Is there a bond in the 5gδ state of an electron and the charges 0.8 and 0.6?

An electron in ℝ³ has H = −½Δ − 0.8/r_A − 0.6/r_B in atomic units, with A and B fixed R apart. In ξ = (r_A+r_B)/R and η = (r_B−r_A)/R, the level that becomes 5g in the united atom, 5gδ, has axial angular momentum m = 2, no node in ξ and 2 nodes in η. With its energy E(R), does W = E + 0.48/R have a well, or dip under its limit at infinite R?

Bounds are rounded outwards (lower ones down, upper ones up), with the well's depth rounded down and distances after "good to" up. The percentage comes from the printed numbers.

3dδ, 4fδ and 5gδ never cross, so at large R they end at −8/225 (n = 3 on A), −1/50 (n = 3 on B) and −1/50 (n = 4 on A) (in a tie B's state is lower, as it feels the larger neighbour), 5gδ with parabolic numbers n₁ = 0, n₂ = 1. There W ≈ −1/50 − 3/(25R) − 9/(2R²) + 135/(2R³) (uncertified), which attracts at long range through the charges 0.6 and −0.2 of the fragments.

With E = −2p²/R², 2r_Ar_B(H−E) is the sum of X = −∂(ξ²−1)∂ + 4/(ξ²−1) + p²(ξ²−1) − 1.4Rξ on ξ > 1 and Y = −∂(1−η²)∂ + 4/(1−η²) + p²(1−η²) − 0.2Rη on |η| < 1. X's lowest eigenvalue α and Y's third β grow with p and cancel at the level, so 5gδ lies above a trial energy exactly when α + β > 0 there. On Laguerre and Legendre series, X and Y are diagonal plus a sum of squares. Dropping the squares beyond a cut gives exact floors under α and β, and zeroing the coefficients beyond it gives ceilings.
An uncertified scan of the curve suggests three distances, and their energies the trial value W = −0.024, where p² = 0.24R + 0.012R²:
R = 30, p² ≈ 18.000: α ≥ −29.9 and β ≥ 30.9, so α + β ≥ 1.
R = 40, p² ≈ 28.800: α ≤ −37.87 and β ≤ 37.66, so α + β ≤ −0.21.
R = 50, p² ≈ 42.000: α ≥ −45.7 and β ≥ 45.8, so α + β ≥ 0.1.
So W is under −0.024 at 40 but above it at 30 and 50, and has a minimum between. Shorter cuts at N Laguerre and L Legendre terms show how many that takes:
N | L | W(30) ≥ | W(40) ≤ | W(50) ≥ | well? | time
2 | 4 | −0.03107 | −0.02259 | −0.04256 | undecided | 8 ms
2 | 6 | −0.02371 | −0.02403 | −0.02720 | undecided | 8 ms
2 | 8 | −0.02317 | −0.02412 | −0.02428 | undecided | 9 ms
3 | 10 | −0.02275 | −0.02417 | −0.02390 | yes | 9 ms

Closer triples narrow it. W(42) is at least 2.5×10⁻⁵ under W(40) and 2.5×10⁻⁵ under W(44). W(42) is at least 1.0×10⁻⁷ under W(41.8) and 4.0×10⁻⁷ under W(42.2). W(41.94) is at least 3.1×10⁻⁹ under W(41.92) and 2.0×10⁻⁹ under W(41.96). So a minimum lies within 0.02 of 41.94, where W ≤ −0.02419.

Here are more enclosures along 5gδ. The kinetic energy T, and W's slope, which the virial theorem gives as −(W+T)/R from unrounded values, are uncertified.
R | E | W + 1/50 | T | slope
25 | [−0.03973, −0.03972] | [−0.00053, −0.00052] | 0.0357 | −0.00061
34 | [−0.03778, −0.03777] | [−0.00367, −0.00365] | 0.0291 | −0.00016
42 | [−0.03563, −0.03562] | [−0.00421, −0.00419] | 0.0242 | 7×10⁻⁷
52 | [−0.03299, −0.03298] | [−0.00376, −0.00374] | 0.0201 | 7.1×10⁻⁵
67 | [−0.02989, −0.02988] | [−0.00273, −0.00271] | 0.0189 | 5.6×10⁻⁵
100 | [−0.02641, −0.02640] | [−0.00161, −0.00160] | 0.0196 | 2.0×10⁻⁵
150 | [−0.02419, −0.02418] | [−0.00099, −0.00098] | 0.0198 | 7.7×10⁻⁶

To cover the gaps between these points, note that the product RE falls as R grows, with slope −T. So a floor under E at R keeps W ≥ −0.028 inwards as far as (RE + 0.48)/(−0.028):
E(150) ≥ −0.0242 gives RW ≥ −3.15, good to 113.
E(113) ≥ −0.0257 gives RW ≥ −2.4241, good to 87.
E(87) ≥ −0.0275 gives RW ≥ −1.9125, good to 69.
E(69) ≥ −0.0296 gives RW ≥ −1.5624, good to 56.
E(56) ≥ −0.0321 gives RW ≥ −1.3176, good to 47.1.
E(47.1) ≥ −0.0343 gives RW ≥ −1.13553, good to 40.6.
E(40.6) ≥ −0.0361 gives RW ≥ −0.98566, good to 35.3.
E(35.3) ≥ −0.0375 gives RW ≥ −0.84375, good to 30.2.
E(30.2) ≥ −0.0387 gives RW ≥ −0.68874, good to 24.6.
E(24.6) ≥ −0.0398 gives RW ≥ −0.49908, good to 17.9.
E(17.9) ≥ −0.0404 gives RW ≥ −0.24316, good to 8.7.
E(8.7) ≥ −0.0398 gives RW ≥ 0.13374, good to 0.
That is 12 steps. W ≥ −0.025 takes 28 steps (0.2 s). W ≥ −0.0243 takes 78 steps (0.6 s).

So the least W for R ≤ 150 is in [−0.0243, −0.02419], a gap of 2.6% of the depth 0.00419 that comes next. 5gδ is bound by at least 0.00419 hartree (0.11 eV) against −1/50. Multiplying both charges by t, at R/t, multiplies E by t² and the repulsion by t³, so it stays bound for t < 1 + 0.00419×41.94/0.48, which is at least 1.36.